One electron on the bare nuclei of C₄H₇F (SMILES CC1(F)CC1)

The 12 nuclei of C₄H₇F are fixed by this idealized Z-matrix, in bohr and degrees:
C1
C2 C1 2.8
F3 C2 2.65 C1 115
C4 C2 2.85 C1 120 F3 145
C5 C4 2.85 C2 60 C1 110
H6 C1 2.05 C2 110 F3 −60
H7 C1 2.05 C2 112 F3 180
H8 C1 2.05 C2 110 F3 60
H9 C4 2.05 C2 117 C5 110
H10 C4 2.05 C2 119 C5 −110
H11 C5 2.05 C2 117 C4 −110
H12 C5 2.05 C2 119 C4 110
One nonrelativistic electron in ℝ³ has H = −½Δ − Σ Zᵢ/rᵢ in atomic units. We enclose the deepest levels of this ion, C₄H₇F³⁹⁺.

Bounds are rounded outwards (lower ones down, upper ones up). Percentages come from the printed numbers.

Near a nucleus Z, the other 11 attract by Φ + U₁ + U₂ + …, where the multipole Uₗ has the angular mean square (Mₗrˡ)²/(2l+1), so M₁ is the field. Its 1s level should be near e = −Z²/2 − Φ. Distances are shown rounded, but all sums use them unrounded.
C1: Φ = 6/2.8 + 9/4.60 + 6/4.89 + 6/4.90 + 3×1/2.05 + 1/6.55 + 1/5.28 + 1/6.56 + 1/5.30 ≈ 8.697, so e ≈ −26.697. The fields, 0.77 from C2, 0.43 from F3, 0.25 from C4, 0.25 from C5 and 7 more, combine to M₁ = 1.39; M₂ = 0.290 and M₃ = 0.210.
C2: Φ = 6/2.8 + 9/2.65 + 2×6/2.85 + 2×1/3.996 + 1/4.04 + 2×1/4.20 + 2×1/4.24 ≈ 11.445, so e ≈ −29.445. The fields, 1.3 from F3, 0.77 from C1, 0.74 from C4, 0.74 from C5 and 7 more, combine to M₁ = 0.451; M₂ = 0.474 and M₃ = 0.341.
F3: Φ = 6/4.60 + 6/2.65 + 6/4.65 + 6/4.64 + 2×1/5.12 + 1/6.36 + 1/4.96 + 1/6.39 + 1/4.93 + 1/6.37 ≈ 7.418, so e ≈ −47.918. The fields, 0.85 from C2, 0.28 from C1, 0.28 from C5, 0.28 from C4 and 7 more, combine to M₁ = 1.71; M₂ = 0.431 and M₃ = 0.129.
C4: Φ = 6/4.89 + 2×6/2.85 + 9/4.65 + 1/5.77 + 1/5.19 + 1/6.53 + 2×1/2.05 + 1/4.25 + 1/4.26 ≈ 9.335, so e ≈ −27.335. The fields, 0.74 from C2, 0.74 from C5, 0.42 from F3, 0.25 from C1 and 7 more, combine to M₁ = 1.64; M₂ = 0.358 and M₃ = 0.191.
C5: Φ = 6/4.90 + 2×6/2.85 + 9/4.64 + 1/6.54 + 1/5.21 + 1/5.77 + 1/4.25 + 1/4.26 + 2×1/2.05 ≈ 9.339, so e ≈ −27.339. The fields, 0.74 from C2, 0.74 from C4, 0.42 from F3, 0.25 from C1 and 7 more, combine to M₁ = 1.64; M₂ = 0.357 and M₃ = 0.191.

Cutting space into disjoint balls and their exterior, with Neumann conditions, lowers every level. For a nucleus alone in a ball of radius d, the slopes of hydrogen's regular s and p solutions at Zd give floors, in units of Z²: F (d = 1.2) has its first two levels above −0.501×81 and −0.136×81; C (d = 0.9) has its first two levels above −0.504×36 and −0.183×36; H (d = 0.6) has no level under −2.557. In C2's ball the others attract by at most Σ Z/(distance − 0.9) ≈ 6/1.9 + 9/1.75 + 2×6/1.95 + 2×1/3.10 + 1/3.14 + 2×1/3.30 + 2×1/3.34, which rounds up to 16.7. The exterior's potential is harmonic, so it is lowest on some ball's surface. For each ball, here are that attraction, the floors under its first two levels, and the floor under the potential on its surface.
ball | others | first | second | surface
C1 | 12.1 | −30.3 | −18.7 | −18.8
C2 | 16.7 | −34.9 | −23.3 | −23.4
F3 | 11.1 | −51.7 | −22.2 | −18.6
C4, C5 | 13.1 | −31.3 | −19.7 | −19.8
H9 (the worst H) | 11.8 | −14.4 | – | −13.5
So at most 5 levels lie under ρ = −23.4, set by C2's surface, and the ground energy is at least −51.7, against −800 for the united atom.

With that count, Temple's lower bound lies about σ²/(−23.4 − e) under the energy of a trial function with variance σ². A plain 1s has σ² ≈ M₁²/Z² + 9M₂²/2Z⁴ + 45M₃²/Z⁶. The factor 1 + Σ Uₗ(1/(lZ²) + r/((l+1)Z)), over l ≤ L, cancels those multipoles and gains about 9M₁²/4Z⁴ + 15M₂²/2Z⁶ + 525M₃²/8Z⁸.
C1: σ² ≈ 1.39²/36 + 0.290²/288 + 0.210²/1037 ≈ 0.054, and with every remainder bounded it is at most 0.055, costing 0.055/3.30 = 0.017. Polarizing gains 0.0034 + 1.4×10⁻⁵ + 1.7×10⁻⁶, and leaves σ² ≤ 0.00070, 0.00018, 0.00013 for L = 1, 2, 3.
C2: σ² ≈ 0.451²/36 + 0.474²/288 + 0.341²/1037 ≈ 0.0065, and with every remainder bounded it is at most 0.0067, costing 0.0067/6.05 = 0.0011. Polarizing gains 0.00035 + 3.6×10⁻⁵ + 4.5×10⁻⁶, and leaves σ² ≤ 0.00095, 0.00014, 8.3×10⁻⁶ for L = 1, 2, 3.
F3: σ² ≈ 1.71²/81 + 0.431²/1458 + 0.129²/11810 ≈ 0.036, and with every remainder bounded it is at most 0.037, costing 0.037/24.5 = 0.0015. Polarizing gains 0.0010 + 2.6×10⁻⁶ + 2.5×10⁻⁸, and leaves σ² ≤ 0.00018, 9.8×10⁻⁶, 7.8×10⁻⁶ for L = 1, 2, 3.
C4: σ² ≈ 1.64²/36 + 0.358²/288 + 0.191²/1037 ≈ 0.075, and with every remainder bounded it is at most 0.076, costing 0.076/3.94 = 0.019. Polarizing gains 0.0047 + 2.1×10⁻⁵ + 1.4×10⁻⁶, and leaves σ² ≤ 0.0011, 0.00025, 0.00020 for L = 1, 2, 3.
C5: σ² ≈ 1.64²/36 + 0.357²/288 + 0.191²/1037 ≈ 0.075, and with every remainder bounded it is at most 0.076, costing 0.076/3.94 = 0.019. Polarizing gains 0.0047 + 2.0×10⁻⁵ + 1.4×10⁻⁶, and leaves σ² ≤ 0.0011, 0.00025, 0.00020 for L = 1, 2, 3.

Lehmann's method treats the 5 functions together: if (H−λ)(H−ρ) is negative on the span of m of them, m levels lie between λ and ρ. Terms between sites are bounded by Cauchy–Schwarz. This and Ritz's upper bounds take 0.7 s of interval arithmetic. The table has each level's enclosure without polarization, its widths before rounding as L grows, and the best enclosure.
level | near | L=0 | widths at L=1, 2, 3 | best | width/Φ
1 | F3 | [−47.9199, −47.9183] | 7×10⁻⁶, 4×10⁻⁷, 3×10⁻⁷ | [−47.9193620, −47.9193616] | 5×10⁻⁶%
2 | C2 | [−29.4465, −29.4453] | 0.0002, 2×10⁻⁵, 2×10⁻⁶ | [−29.445718, −29.445715] | 3×10⁻⁵%
3 | C5 | [−27.358, −27.338] | 0.0003, 0.0001, 0.0001 | [−27.3435, −27.3433] | 0.002%
4 | C4 | [−27.355, −27.334] | 0.0003, 0.0001, 0.0001 | [−27.3397, −27.3395] | 0.002%
5 | C1 | [−26.714, −26.697] | 0.0002, 5×10⁻⁵, 3×10⁻⁵ | [−26.70051, −26.70047] | 0.0005%

Only the rounding of the Z-matrix makes Φ differ within {C4, C5}, which symmetry would make equivalent. The C levels spread over at least 2.74, from C2 up to C1. To more digits C5's e is in [−27.3386534, −27.3386533], so level 3 lies between 0.00464 and 0.00485 below it. The balls' −51.7 was 7.9% too low.